Order of two Bloch levels at Γ in a centred rectangular lattice with plane group c2mm

A particle in the infinite continuum has H = −∇² + V, with

V = 2 C₁
C₁ = cos x cos y

The coordinates are the phases bᵢ·r of the conventional cell's reciprocal basis, so ∇² = ∂x² + 1.5∂y², with energies in units of ħ²b₁²/2m. Reciprocal vectors G = (h, j) have integer entries with h + j even, and |G|² = h² + 1.5j².

At Bloch vector k = (0, 0), sector A is odd under (x, y) → (−x, −y) and (x, −y). Sector B is even under (−x, −y), and odd under (−x, y). Bound their lowest levels, E_A and E_B, and Δ = E_B − E_A.

Bounds are rounded outwards (lower ones down, upper ones up). Percentages and bounds on Δ come from the printed numbers.

Term by term, V ≥ v = −(2×1) = −2.

Sector A has symmetrized waves of kinetic energy 2.5, 6, 10, …, of which four are needed.

function | kinetic energy t | mean square
f₁ = cos x sin y | 2.5 | 1/4
f₂ = sin 2y | 6 | 1/2
f₃ = cos 2x sin 2y | 10 | 1/4
f₄ = cos x sin 3y | 14.5 | 1/4

C₁f₁ = (1/4) f₂ + (1/4) f₃
Vf₁ = 0.5 f₂ + 0.5 f₃
C₁f₂ = (1/2) f₁ + (1/2) f₄
Vf₂ = f₁ + f₄

So f₁ has energy θ = 2.5, and squared couplings (after normalization) w₂ = 0.5²×2 = 0.5 and w₃ = 0.5² = 0.25. Orthogonal to f₁ and f₂, H ≥ t + v ≥ 10 − 2 = 8. So E = 2.318 is a lower bound if the Schur complement of H − E on f₁ and f₂ is nonnegative. Each other function lowers that by at most the product of its couplings over t + v − E, which leaves 1/4 × [[a, b], [b, c]], with
a = 0.182 − 0.25/5.682 ≥ 0.138
c = 7.364 − 1/10.182 ≥ 7.2657
b = 1
As a > 0 and ac ≥ b², E_A ≥ 2.318. From above, f₁ + u f₂ has energy (2.5 + 2 u + 12 u²)/(1 + 2 u²), and u = −0.14 gives E_A ≤ 2.363.

Sector B starts at t = 2.5, 10, 10.5, …, of which five are needed.

function | t | mean square
g₁ = sin x sin y | 2.5 | 1/4
g₂ = sin 2x sin 2y | 10 | 1/4
g₃ = sin 3x sin y | 10.5 | 1/4
g₄ = sin x sin 3y | 14.5 | 1/4
g₅ = sin 3x sin 3y | 22.5 | 1/4

C₁g₁ = (1/4) g₂
Vg₁ = 0.5 g₂
C₁g₂ = (1/4) g₁ + (1/4) g₃ + (1/4) g₄ + (1/4) g₅
Vg₂ = 0.5 g₁ + 0.5 g₃ + 0.5 g₄ + 0.5 g₅

Here θ = 2.5, and w₂ = 0.5² = 0.25. Keeping g₁ and g₂, with E = 2.4664 below 10.5 − 2:
a = 0.0336
c = 7.5336 − 0.25/6.0336 − 0.25/10.0336 − 0.25/18.0336 ≥ 7.45338
b = 0.5
As a > 0 and ac ≥ b², E_B ≥ 2.4664. From above, g₁ + u g₂ has energy (2.5 + u + 10 u²)/(1 + u²), and u = −0.066 gives E_B ≤ 2.4669.

So far 0.1034 ≤ Δ ≤ 0.1489, which already puts A lower. Now let P project on a sector's n functions of least kinetic energy, listed above or not. Ritz's upper bound ignores the rest. Schur's lower bound keeps the couplings to them, but lowers V to −2 among them. Aronszajn's lowers W = V + 2 ≥ 0 to WP(PWP)⁻¹PW, and also bounds the second level, which Temple's inequality needs.

sector | n | Ritz (upper) | Schur | Aronszajn | Temple | (upper − best lower)/splitting | time
A | 1 | 2.50 | 2.18 | 2.22 | 2.11 | 203% | 3 ms
A | 3 | 2.3312 | 2.3281 | 2.3283 | 2.3232 | 2.1% | 3 ms
A | 7 | 2.3286586 | 2.3286511 | 2.3286513 | 2.3286172 | 0.0053% | 3 ms
A | 16 | 2.32865182 | 2.32865181 | 2.32865181 | 2.32865181 | 7.3×10⁻⁶% | 4 ms
B | 1 | 2.500 | 2.454 | 2.455 | 2.455 | 33% | 3 ms
B | 3 | 2.46668 | 2.46650 | 2.46650 | 2.46636 | 0.13% | 3 ms
B | 7 | 2.46652832 | 2.46652808 | 2.46652808 | 2.46652753 | 0.00017% | 3 ms

Hence 0.13787626 ≤ Δ ≤ 0.13787651, and A is lower. Among all the levels at this k (uncertified), E_A is band 3 and E_B is band 5.

First-order perturbation theory gives Δ = 0, missing the splitting. Second order gives 2.5 − 0.5/3.5 − 0.25/7.5 ≈ 2.32381 for A, which is provably too low, by about 3.5% of |Δ|. For B it gives 2.5 − 0.25/7.5 ≈ 2.46667, which is provably too high, by about 0.10% of |Δ|.

Against E_B ≈ 2.4665281 (from a more precise calculation), at n = 3 the Ritz value, 2.4666765, is 0.0001484 too high and the Schur bound, 2.4665038, is 0.0000243 too low. The omitted part of the state has mean kinetic energy 17 and mean potential −0.1 (uncertified), where the bound assumes −2. Giving every omitted function the least of their kinetic energies, 14.5, makes the Schur bound 2.4664541, which multiplies its error by 3.0.